Enclosing the natural occupation numbers of HAlF⁺

HAlF⁺ is linear, in the order H–Al–F along z. It has Al–H = 1.55 Å and Al–F = 1.62 Å. Ĥ is the Coulomb Hamiltonian of 10 electrons (12 more are frozen) in 9 orbitals: 5σ² 6σ² 2π⁴ 7σ² of Hartree–Fock (RHF) in cc-pVDZ, and the 4 virtual combinations closest to the STO-3G space. Its rounded integrals define a finite-basis problem, not the continuum one. Energies are in mEh, with totals counted from E(RHF) = −341.693 Eh. The Fock levels are 5σ −1810 (91% on F), 6σ −931 (82% on F), 2π −880 (96% on F), 7σ −789 (50% on H), 3π −85 (95% on Al), 8σ −79 (62% on Al) and 9σ 374 (68% on Al). Percentages are uncertified weights of orbitals on atoms and, below, of vectors in excitations i → a of the RHF determinant (only the largest are listed).

ψ is the lowest of 1436 ¹A₁ states (in C₂v), and n₁ ≥ … ≥ n₉ are the eigenvalues of its spin-summed one-electron density matrix. Given sharp floors L under its energy and β under the next level, bound them from the energies E and occupations of trial states φ: configuration interaction truncated by excitation rank. Bounds are rounded outwards. Widths are taken from the printed bounds; other table entries, intermediate steps and diagnostics use unrounded values.

As an exception, sums of occupations come from their rounded bounds. The margin (±) from Weyl's inequality is rounded up.

The second ¹A₁ level (87% 2π → 3π), rounded down, is β = 376. A verified Cholesky factorization of Ĥ − β plus a rank-one term proves that only ψ lies below it (this step needs the whole matrix, and is not timed below). A converged Temple bound gives L ≈ −42.889. By Eckart, the angle between φ and ψ has sin²θ ≤ (E − L)/(β − L). Half of any orbital's occupation is a probability, sin²α, and no measurement separates two states by more than their angle, so α moves by at most θ. By min–max this holds for each n_k.

CISD lies 2.5306 above L, so θ ≤ arcsin √(2.5306/418.889) ≈ 0.07781. Its n₆ = 0.0342 has α = 0.1311, so ψ's lies between 2 sin²(0.1311 − θ) and 2 sin²(0.1311 + θ), in [0.005, 0.087]. Its n₅ = 1.9672 has α = 1.4424, so ψ's lies between 2 sin²(1.4424 − θ) and 2 sin²(1.4424 + θ), in [1.916, 1.995]. Weyl's inequality with the trace distance gives only n₆ = 0.0342 ± 0.156, which does not even prove it positive. The last column divides by the uncertified true n₆ = 0.0386.
φ | dimension | ms to find φ | E − L | θ ≤ | true θ (uncertified) | n₅ of φ | of ψ | n₆ of φ | of ψ | width/n₆
RHF | 1 | <0.1 | 42.9 | 0.326 | 0.20 | 2 | [1.795, 2] | 0 | [0, 0.205] | 5.3
CISD | 78 | 1 | 2.53 | 0.0779 | 0.037 | 1.9672 | [1.916, 1.995] | 0.0342 | [0.005, 0.087] | 2.1
CISDT | 298 | 9 | 0.643 | 0.0392 | 0.016 | 1.9659 | [1.942, 1.984] | 0.0367 | [0.018, 0.061] | 1.1
CISDTQ | 751 | 120 | 0.0336 | 0.00896 | 0.0029 | 1.9641 | [1.9591, 1.9687] | 0.0385 | [0.0337, 0.0436] | 0.26
CISDTQ5 | 1163 | 480 | 0.000410 | 0.000990 | 0.00026 | 1.9640 | [1.9634, 1.9645] | 0.0386 | [0.0380, 0.0392] | 0.031
CISDTQ56 | 1380 | 910 | 7.49×10⁻⁵ | 0.000424 | 0.00010 | 1.9640 | [1.96374, 1.96420] | 0.0386 | [0.03834, 0.03882] | 0.012

With CISDTQ56's θ ≤ 0.000424:
occupation | φ's natural orbital | in φ | α | in ψ
n₁ | 88% 5σ | 1.99971 | 1.55869 | [1.999686, 1.999728]
n₂, n₃ | 100% 2π | 1.99209 | 1.50788 | [1.99198, 1.99221]
n₄ | 88% 6σ | 1.98107 | 1.47336 | [1.98090, 1.98124]
n₅ | 100% 7σ | 1.96397 | 1.43618 | [1.96374, 1.96420]
n₆ | 97% 8σ | 0.03858 | 0.13933 | [0.03834, 0.03882]
n₇ | 97% 9σ | 0.01362 | 0.08261 | [0.01347, 0.01376]
n₈, n₉ | 100% 3π | 0.00943 | 0.06872 | [0.00931, 0.00955]

The weak occupations, from n₆ on, add up to [0.0704, 0.0717], while 10 less the others gives [0.0704, 0.0718]. Between 0.02 and 1.98, a common rule for choosing active orbitals, lie n₅ to n₆, and provably no others. Lowering L by 0.1 would widen n₆ to [0.030, 0.048], by 1 to [0.016, 0.070] and by 10 to [0, 0.167].